The muonic molecule ppμ with rounded masses: a lower bound from the local energy, built term by term

Particles 1, 2 and 3 move with masses 9, 9 and 1 and charges 1, 1 and −1, and their centre of mass is at rest. The distances of 1 and 2 from 3 are a and b, and from each other u. Throughout, ∇² stands for Σ∇ᵢ²/mᵢ and ∇f·∇g for Σ∇ᵢf·∇ᵢg/mᵢ, summed over the moving particles. E is the ground-state energy. In units with ħ = 1, in which the Coulomb energy of unit charges at unit distance is 1,
  H = −∇²/2 + V, with V = −1/a − 1/b + 1/u.
A large variational calculation gives E ≈ −0.495249 (computed), and the continuum starts at −0.45. The task is to prove a lower bound without a basis set.

Use Hylleraas's coordinates s = a + b, t = a − b and u. Let p = ab, and let c = (a² + b² − u²)/(2ab) be the cosine of the angle at 3. So V = 1/u − s/p, and the configurations are |t| ≤ u ≤ s. The lowest state is unique and has no nodes, so it is a function of s, t and u that is even in t. With Δ = ∇²,
  |∇s|² = 20/9 + 2c, |∇t|² = 20/9 − 2c, |∇u|² = 2/9, ∇s·∇t = 0, ∇s·∇u = s(1 − c)/(9u), ∇t·∇u = t(1 + c)/(9u), Δs = 20s/(9p), Δt = −20t/(9p), Δu = 4/(9u).

The local energy of φ = exp(−S) is
  W = Hφ/φ = V + ΔS/2 − |∇S|²/2.
For any state ψ of this form, integration by parts gives ⟨ψ|H − W|ψ⟩ = ∫|∇ψ − ψ∇φ/φ|²/2 ≥ 0, so E ≥ inf W (Barta's inequality). Here S must be finite inside the region. It may have cusps, but no kink across a surface, which would add a delta function to W. W is concave in the coefficients of S, so optimizing them is a convex problem with one constraint for each configuration, and only a few constraints are active. Adding a multiple of f to S changes W at the rate Δf/2 − ∇S·∇f. It can raise the best bound by at most its coefficient times the sum of these rates, weighted by the active constraints' Lagrange multipliers. Limits are for ε → 0⁺. Where W diverges, the constraint is that its leading coefficient is not negative, and the rates are those of that coefficient. The rates use the printed coefficients. Multipliers and optimized values are only computed. The multipliers add up to 1, apart from those where W diverges, and negligible ones are left out. “Proved” means that W ≥ the bound, with its denominators cleared, was verified rigorously for all configurations by Bernstein subdivision. Proved bounds are rounded down, and the gaps and their percentages come from the bounds and E as printed.

Start with S = αs + βu, for which
  W = (2β + 9)/(9u) − 10α²/9 − β²/9 − αβs(1 − c)/(9u) + (10α − 9)s/(9p) − α²c.
With β = 0 and α = 0.9, E ≥ −1.71 is proved, which leaves a gap of 1.2 to the computed E.
At the optimum, the active constraints are:
  (1) s = 2/ε, t = 1/ε, u = 1/ε (both far away, in line on the same side of 3): W → −19α²/9 − β²/9, multiplier 1
  (2) s = 5 + ε, t = 5, u = 5 (particle 2 at 3, in line on the same side of 3): εW → 20α/9 − 2, multiplier 1.7

Each new term comes from a scan of simple ones, with constants sized from the variational wave function. Every candidate in turn is added, with all the coefficients roughly optimized, and one is picked by how much of the gap it closes, with a penalty for a long Δf. The other candidates shown are sampled afterwards, favouring those that gain, but leaving out any that beat it or nearly tie. Pairs of the candidates shown are tried too, though some may be skipped. A pair is kept only if it looks clearly better than those tried that include the term picked and have no tiny coefficient. The search also tries dropping a term that it added earlier, or changing any constant in it. These tries are reported only when they are adopted.

Round 1. About 70 candidates are tried for a term γf, including these:
  f = t²/(s + u), Δf = 4(10 − 9c)/(9(s + u)) − 40t²/(9p(s + u)) − 4t²(2 + c)/(9u(s + u)²) − 20st²/(9p(s + u)²) + 4st²(1 − c)/(9u(s + u)³) + 4t²(11 + 9c)/(9(s + u)³).
  f = ln(2 + a) + ln(2 + b), Δf = 20/(9a(2 + a)) − 10/(9(2 + a)²) + 20/(9b(2 + b)) − 10/(9(2 + b)²).
  f = u², Δf = 4/3. It makes ε²W → −4γ²/9 at s = 1/ε, t = 0, u = 1/ε, so γ = 0.
  f = st²/(100 + s² + t²).
With all the coefficients optimized again:
  f | rates at (1), (2) | weighted sum | best γ | bound
  t²/(s + u) | 0.42, −2.8 | −4.3 | −0.15 | −1.22
  ln(2 + a) + ln(2 + b) | 0, 1.1 | 1.9 | 2.7 | −0.91
  st²/(100 + s² + t²) | 0.46, −0.37 | −0.17 | no gain (meaning under about 1% of what is left to gain)
Keep ln(2 + a) + ln(2 + b), so that S = αs + βu + γ(ln(2 + a) + ln(2 + b)).
With γ = 2.7, β = 0.5 and α = −0.16, E ≥ −0.92 is proved, which leaves a gap of 0.42.
At the optimum, the active constraints are:
  (1) s = 3.28, t = 2.24, u = 2.24 (in line on the same side of 3): multiplier 0.86
  (2) s = 1/ε + 1.25, t = 1/ε, u = 1/ε + 1.25 (particle 1 far away, in line on opposite sides of 3): W → −α²/9 − 2αβ/9 − 8αγ/189 − β²/9 − 8βγ/189 − 320γ²/3969 + 16α/9 + 2368γ/3969 − 8/5, multiplier 0.14
Constraint (1) lies on u = t, where
  W = (2β + 9)/(9t) + 20γ/(9(2 + 0.5s + 0.5t)(s + t)) − 5γ/(9(2 + 0.5s + 0.5t)²) + 40γ/(9(4 + s − t)(s − t)) − 20γ/(9(4 + s − t)²) + 4(10α − 9)s/(9(s² − t²)) − (β + 0.5γ/(2 + 0.5s + 0.5t) − γ/(4 + s − t))²/9 − 19(α + 0.5γ/(2 + 0.5s + 0.5t) + γ/(4 + s − t))²/9.

Round 2. About 70 candidates are tried for a term δf, including these:
  f = t²/(1 + u), Δf = 4(10 − 9c)/(9(1 + u)) − 40t²/(9p(1 + u)) − 4t²(2 + c)/(9u(1 + u)²) + 4t²/(9(1 + u)³).
  f = t²/(5 + s)², Δf = 4(10 − 9c)/(9(5 + s)²) − 40t²/(9p(5 + s)²) − 40st²/(9p(5 + s)³) + 4t²(10 + 9c)/(3(5 + s)⁴).
  f = u²/(2 + s)³, Δf = 4/(3(2 + s)³) + 4s(c − 1)/(3(2 + s)⁴) − 20su²/(3p(2 + s)⁴) + 8u²(10 + 9c)/(3(2 + s)⁵).
  f = t²/(100 + s²), Δf = 4(10 − 9c)/(9(100 + s²)) − 40t²/(9p(100 + s²)) − 4t²(10 + 9c)/(9(100 + s²)²) − 40s²t²/(9p(100 + s²)²) + 16s²t²(10 + 9c)/(9(100 + s²)³).
  f = s², Δf = 40/9 + 40s²/(9p) + 4c. It makes ε²W → −76δ²/9 at s = 1/ε + 5, t = 0, u = 5, so δ = 0.
  f = ln(20 + t²), Δf = 4(10 − 9c)/(9(20 + t²)) − 40t²/(9p(20 + t²)) + 8t²(9c − 10)/(9(20 + t²)²).
With all the coefficients optimized again:
  f | rates at (1), (2) | weighted sum | best δ | bound
  t²/(1 + u) | −2.5, 0.98 | −2.0 | −0.18 | −0.65
  t²/(5 + s)² | −0.096, 0 | −0.083 | −3.7 | −0.72
  u²/(2 + s)³ | 0.039, 0 | 0.034 | 6.1 | −0.74
  t²/(100 + s²) | −0.071, 0 | −0.061 | −4.0 | −0.71
  ln(20 + t²) | −0.32, 0 | −0.28 | −1.0 | −0.69
Keep t²/(1 + u), so that S = αs + βu + γ(ln(2 + a) + ln(2 + b)) + δt²/(1 + u).
With δ = −0.18, γ = 1.2, β = 0.1 and α = 0.3, E ≥ −0.651 is proved, which leaves a gap of 0.16.
At the optimum, the active constraints are:
  (1) s = 3.79, t = 1.99, u = 2.56 (60° apart as seen from 3): multiplier 0.91
  (2) s = 1/ε + 2.6, t = 1/ε, u = 1/ε + 2.6 (particle 1 far away, in line on opposite sides of 3): multiplier 0.09
  (3) s = ε + ε², t = ε, u = ε (both at 3, in line on the same side of 3): ε²W → 20α/9 + 10γ/9 − 2, multiplier 0.15
Constraint (2) lies on s = 1/ε + ℓ, t = 1/ε, u = 1/ε + ℓ for some ℓ, where
  W → 2(10α − 20δ − 9)/(9ℓ) + 20γ/(9ℓ(2 + 0.5ℓ)) − 5γ/(9(2 + 0.5ℓ)²) − (α + β − δ + 0.5γ/(2 + 0.5ℓ))²/9 − 19(2δ − 0.5γ/(2 + 0.5ℓ))²/9.

Round 3. Try other constants in the term ln(2 + a) + ln(2 + b), written as ln(k + a) + ln(k + b):
  k = 0.3: −0.624
  k = 1: −0.630
  k = 5: −0.734
  k = 10: −0.851
Keep k = 0.3, so that S = αs + βu + γ(ln(0.3 + a) + ln(0.3 + b)) + δt²/(1 + u).
With δ = −0.22, γ = 0.16, β = 0.3 and α = 0.534, E ≥ −0.626 is proved, which leaves a gap of 0.13.
At the optimum, the active constraints are:
  (1) s = 19.2, t = 16, u = 16 (in line on the same side of 3): multiplier 0.46
  (2) s = 1.8, t = 0.44, u = 1.42 (101° apart as seen from 3): multiplier 0.22
  (3) s = 1.6, t = 0, u = 1.3 (109° apart as seen from 3): multiplier 0.21
  (4) s = 2.08, t = 0.74, u = 1.59 (93° apart as seen from 3): multiplier 0.11
Constraint (3) lies on t = 0, where
  W = 4(10α − 9)/(9s) + (2β + 9)/(9u) + 2δ(2u² − s²)/(s²(1 + u)) + 20δ/(9(1 + u)) + 40γ/(9s(0.3 + 0.5s)) − 10γ/(9(0.3 + 0.5s)²) − 19(s² − u²)(α + γ/(0.3 + 0.5s))²/(9s²) − (αu/s + β + γu/(s(0.3 + 0.5s)))²/9.

Round 4. About 70 candidates are tried for a term ηf, including these:
  f = u²/(20 + s)³, Δf = 4/(3(20 + s)³) + 4s(c − 1)/(3(20 + s)⁴) − 20su²/(3p(20 + s)⁴) + 8u²(10 + 9c)/(3(20 + s)⁵).
  f = u²/(2 + s)³.
  f = ln(2 + s), Δf = 20s/(9p(2 + s)) − 2(10 + 9c)/(9(2 + s)²).
  f = u²/(100 + s²), Δf = 4/(3(100 + s²)) + 8s²(c − 1)/(9(100 + s²)²) − 4u²(10 + 9c)/(9(100 + s²)²) − 40s²u²/(9p(100 + s²)²) + 16s²u²(10 + 9c)/(9(100 + s²)³).
  f = a²/(10 + a) + b²/(10 + b), Δf = 20/(3(10 + a)) − 20a/(3(10 + a)²) + 20a²/(9(10 + a)³) + 20/(3(10 + b)) − 20b/(3(10 + b)²) + 20b²/(9(10 + b)³).
  f = t²/(s + u).
  f = u/(2 + s)², Δf = 4/(9u(2 + s)²) + 4s(c − 1)/(9u(2 + s)³) − 40su/(9p(2 + s)³) + 4u(10 + 9c)/(3(2 + s)⁴).
With all the coefficients optimized again:
  f | rates at (1), (2), (3), (4) | weighted sum | best η | bound
  u²/(20 + s)³ | 0.00063, −0.000023, −0.000024, −0.000018 | 0.00028 | 13 | −0.623
  u²/(2 + s)³ | 0.0080, −0.015, −0.028, −0.0016 | −0.0057 | −0.48 | −0.623
  ln(2 + s) | −0.085, 0.29, 0.40, 0.18 | 0.13 | 0.28 | −0.602
  u²/(100 + s²) | 0.087, 0.00016, 0.00048, −0.00015 | 0.040 | 2.1 | −0.622
  a²/(10 + a) + b²/(10 + b) | −1.1, 0.37, 0.41, 0.31 | −0.30 | −0.11 | −0.608
  t²/(s + u) | −0.21, 0.70, 0.99, 0.41 | 0.31 | 0.032 | −0.618
  u/(2 + s)² | 0.0067, −0.040, −0.064, −0.016 | −0.021 | −0.42 | −0.619
Keep ln(2 + s), so that S = αs + βu + γ(ln(0.3 + a) + ln(0.3 + b)) + δt²/(1 + u) + η ln(2 + s).
With η = 0.3, δ = −0.24, γ = 0.07, β = 0.2 and α = 0.53, E ≥ −0.605 is proved, which leaves a gap of 0.11.
At the optimum, the active constraints are:
  (1) s = 3.33, t = 1.63, u = 2.36 (72° apart as seen from 3): multiplier 0.97
  (2) s = 1.02/ε, t = 0, u = 0.02/ε (both far away, 2° apart as seen from 3): W → −5489α²/2601 − 2αβ/459 − β²/9, multiplier 0.03
  (3) s = ε + ε², t = ε, u = ε (both at 3, in line on the same side of 3): ε²W → 20α/9 + 200γ/27 + 10η/9 − 2, multiplier 0.052

Round 5. About 60 candidates are tried for a term ζf, including these:
  f = st²/(10 + s² + t²).
  f = u²/(20 + s)³.
  f = t²/(3 + u)², Δf = 4(10 − 9c)/(9(3 + u)²) − 40t²/(9p(3 + u)²) − 8t²(2 + c)/(9u(3 + u)³) + 4t²/(3(3 + u)⁴).
  f = u²/(2 + s)³.
  f = t²/(10 + u), Δf = 4(10 − 9c)/(9(10 + u)) − 40t²/(9p(10 + u)) − 4t²(2 + c)/(9u(10 + u)²) + 4t²/(9(10 + u)³).
With all the coefficients optimized again:
  f | rates at (1), (2), (3) | weighted sum | best ζ | bound
  st²/(10 + s² + t²) | −0.14, 0, 0 | −0.14 | −0.18 | −0.584
  u²/(20 + s)³ | 0.000027, 0, 0 | 0.000026 | 270 | −0.595
  t²/(3 + u)² | −0.00086, 0, 0 | −0.00083 | no gain
  u²/(2 + s)³ | 0.023, 0, 0 | 0.022 | 1.8 | −0.568
  t²/(10 + u) | 0.00070, 0, 0 | 0.00068 | no gain
Keep u²/(2 + s)³, so that S = αs + βu + γ(ln(0.3 + a) + ln(0.3 + b)) + δt²/(1 + u) + η ln(2 + s) + ζu²/(2 + s)³.
With ζ = 2, η = 1, δ = −0.24, γ = −0.008, β = 0.08 and α = 0.47, E ≥ −0.571 is proved, which leaves a gap of 0.076.
At the optimum, the active constraints are:
  (1) s = 4, t = 1.74, u = 2.59 (64° apart as seen from 3): multiplier 0.889
  (2) s = 2.1, t = 1.5, u = 2.1 (in line on opposite sides of 3): multiplier 0.11
  (3) s = 1/ε² + 1/ε, t = 1/ε², u = 1/ε² + 1/ε (both far away, in line on opposite sides of 3): W → −α²/9 − 2αβ/9 + 2αδ/9 − β²/9 + 2βδ/9 − 77δ²/9, multiplier 0.001
  (4) s = ε + ε², t = ε, u = ε (both at 3, in line on the same side of 3): ε²W → 20α/9 + 200γ/27 + 10η/9 − 2, multiplier 0.005

Round 6. The term ln(0.3 + a) + ln(0.3 + b) now adds little, as the others alone can reach −0.569.
Drop it, so that S = αs + βu + δt²/(1 + u) + η ln(2 + s) + ζu²/(2 + s)³.
With ζ = 2, η = 0.9, δ = −0.24, β = 0.08 and α = 0.485, E ≥ −0.57 is proved, which leaves a gap of 0.075.
At the optimum, the active constraints are:
  (1) s = 4.1, t = 1.9, u = 2.7 (64° apart as seen from 3): multiplier 0.88
  (2) s = 2, t = 1.3, u = 2 (in line on opposite sides of 3): multiplier 0.12

Round 7. About 60 candidates are tried for a term γf, including these:
  f = s². It makes ε²W → −76γ²/9 at s = 1/ε + 5, t = 0, u = 5, so γ = 0.
  f = u²/(s + u), Δf = 4(3s³ − st² − 2su² − 2t²u − 18u³)/(9(s + u)²(s² − t²)).
  f = t²/(5 + s)³, Δf = 4(10 − 9c)/(9(5 + s)³) − 40t²/(9p(5 + s)³) − 20st²/(3p(5 + s)⁴) + 8t²(10 + 9c)/(3(5 + s)⁵).
  f = a²/(10 + a) + b²/(10 + b).
  f = ln(30 + u²), Δf = 4/(3(30 + u²)) − 8u²/(9(30 + u²)²).
With all the coefficients optimized again:
  f | rates at (1), (2) | weighted sum | best γ | bound
  u²/(s + u) | 0.164, −0.975 | 0.027 | 0.35 | −0.561
  t²/(5 + s)³ | 0.0020, −0.0076 | 0.00085 | no gain
  a²/(10 + a) + b²/(10 + b) | −0.055, 0.61 | 0.025 | 0.067 | −0.568
  ln(30 + u²) | 0.0052, −0.0046 | 0.0040 | 5.7 | −0.549
Keep ln(30 + u²), so that S = αs + βu + δt²/(1 + u) + η ln(2 + s) + ζu²/(2 + s)³ + γ ln(30 + u²).
With γ = 6, ζ = 2, η = 1.05, δ = −0.24, β = −0.8 and α = 0.45, E ≥ −0.552 is proved, which leaves a gap of 0.057.

So far, S = 0.45s − 0.8u − 0.24t²/(1 + u) + 1.05 ln(2 + s) + 2u²/(2 + s)³ + 6 ln(30 + u²)
gives E ≥ −0.552. The gap is 4.7% of the first one, and 130% of the binding energy. Optimized, all the terms give −0.549, and leaving out one that was added earlier would give:
  without t²/(1 + u): −1.71
  without ln(2 + s): −1.71
  without u²/(2 + s)³: −0.580

The search went further. Those steps are left out, as each gained little or was not proved, but they did lead to a better bound. The best one proved is E ≥ −0.544, which leaves a gap of 0.049, and comes from
  S = 0.463s − 0.64u − 0.22t²/(1 + u) + 0.96 ln(2 + s) + 2u²/(2 + s)³ + 5 ln(30 + u²) − 0.06 ln(5 + t²).